An exciton in a polarizable monolayer in a magnetic field

The Rytova–Keldysh attraction with screening length r₀ = 2 is v = ∫₀^∞ e^(−t) dt/√(r² + 4t²). In excitonic units the relative motion in the continuum plane has H = −½∇² + V, with V = −v + 0.005r² for equal masses and zero pseudomomentum in a field B = 0.2. Enclose E, the lowest level with angular momentum m = 1.

Bounds are rounded outwards (lower ones down, upper ones up), and coefficients so as to lower each tangent and raise the parabola. Gaps and percentages come from the printed numbers.

On radial functions, with measure r dr, H = −½(d²/dr² + (1/r)d/dr) + 0.5/r² + V. Near 0, v ≈ 0.5 ln(2.246/r) + 0.25r, and far out v ≈ 1/r − 4/r³. Since V ≥ −1/r, the Coulomb level with no nodes, n = 3/2, gives E ≥ −1²/(2·1.5²) = −2/9. V is convex in 1/r, so it lies above its tangent at r = 2.7, 0.0395 − 0.8238/r. Hence E ≥ 0.0395 − 0.8238²/(2·1.5²) ≥ −0.1114. V is concave in r², so it lies below the parabola −0.346 + 0.01317r² that touches at r = 3.5. Its frequency is ω = √0.02634, so E ≤ −0.346 + 2ω ≤ −0.0214.

The positive function ψ = r (r + 13)^(22.1) exp(−1.94r) has
  Hψ/ψ = V − 1.8818 + 0.36/r + 45.424/(r + 13) − 233.155/(r + 13)².
Interval arithmetic shows that this exceeds −0.068 everywhere, so by Barta's theorem E does too.
Some values, each from the unrounded v:
r | r·v | V | tangent | parabola | Hψ/ψ
0.1 | 0.158 | −1.58 | −8.20 | −0.346 | 2.25
0.3 | 0.322 | −1.07 | −2.71 | −0.345 | 0.343
0.8 | 0.538 | −0.669 | −0.990 | −0.338 | −0.0337
2 | 0.755 | −0.357 | −0.372 | −0.293 | −0.0671
3 | 0.835 | −0.233 | −0.235 | −0.227 | −0.0668
5 | 0.911 | −0.0571 | −0.125 | −0.0168 | −0.0630
8 | 0.955 | 0.201 | −0.0635 | 0.497 | −0.00179
20 | 0.991 | 1.95 | −0.00169 | 4.92 | 1.25

Temple's E ≥ ⟨H⟩ − variance/(ρ − ⟨H⟩) needs a floor ρ under all but one level of m = 1. The tangent at r = 4.3, with n = 5/2, gives 0.2455 − 1.55²/(2·2.5²) ≥ 0.0533. Counting nodes in a staircase below V gives ρ = 0.182. The trial φ = r (1 + 0.82r)exp(−0.82r) has Hφ = r (1.3448 − 0.275684r)exp(−0.82r) + Vφ, so ⟨H⟩ ≈ 0.168100 − 0.294722 + 0.065065 = −0.061557, the first term being kinetic, with variance 0.00111. Subtracting 0.00111/0.244 gives E ≥ −0.0662.

Lehmann's and Ritz's bounds from r (1 + αr)exp(−αr), with a geometric sequence of α chosen afresh in each row. The moments (uncertified) are Ritz's, and the variance is that of the mixture with the highest Temple bound. Gaps are relative to the last ⟨v⟩.
functions | first α | ratio | ⟨r⟩ | ⟨v⟩ | variance | lower | upper | gap/⟨v⟩ | seconds, given the α
1 | 0.82 | – | 3.29 | 0.295 | 0.0011 | −0.0662 | −0.0615 | 0.016 | 0.01
2 | 0.63 | 1.2 | 3.19 | 0.300 | 5.7e-4 | −0.0650 | −0.0630 | 0.0068 | 0.01
3 | 1 | 1.2 | 3.23 | 0.295 | 1.5e-4 | −0.06403 | −0.06351 | 0.0018 | 0.02
5 | 0.6 | 1.2 | 3.21 | 0.295 | 4.8e-5 | −0.063847 | −0.063809 | 1.3e-4 | 0.02
8 | 0.7 | 1.2 | 3.21 | 0.295 | 8.4e-7 | −0.0638209 | −0.0638179 | 1.0e-5 | 0.02
12 | 0.6 | 1.2 | 3.21 | 0.295 | 5.5e-8 | −0.06381843 | −0.06381824 | 6.4e-7 | 0.02

So −0.06381843 ≤ E ≤ −0.06381824. Half of the variance comes from r < 6.4 with one function, and from r < 7.8 with 12. Relative to ⟨v⟩, the earlier lower bounds fall short of the best upper one by 54% (Coulomb), 16% (tangent) and 1.4% (Barta).

Varying r₀:
r₀ | tangent | parabola | lower | upper
0.7 | −0.1693 | −0.0544 | −0.12879 | −0.12876
1.4 | −0.1347 | −0.0357 | −0.08882 | −0.08880
2 | −0.1114 | −0.0214 | −0.06382 | −0.06381
2.8 | −0.0871 | −0.0047 | −0.03848 | −0.03847
5.6 | −0.0343 | 0.0353 | 0.01554 | 0.01555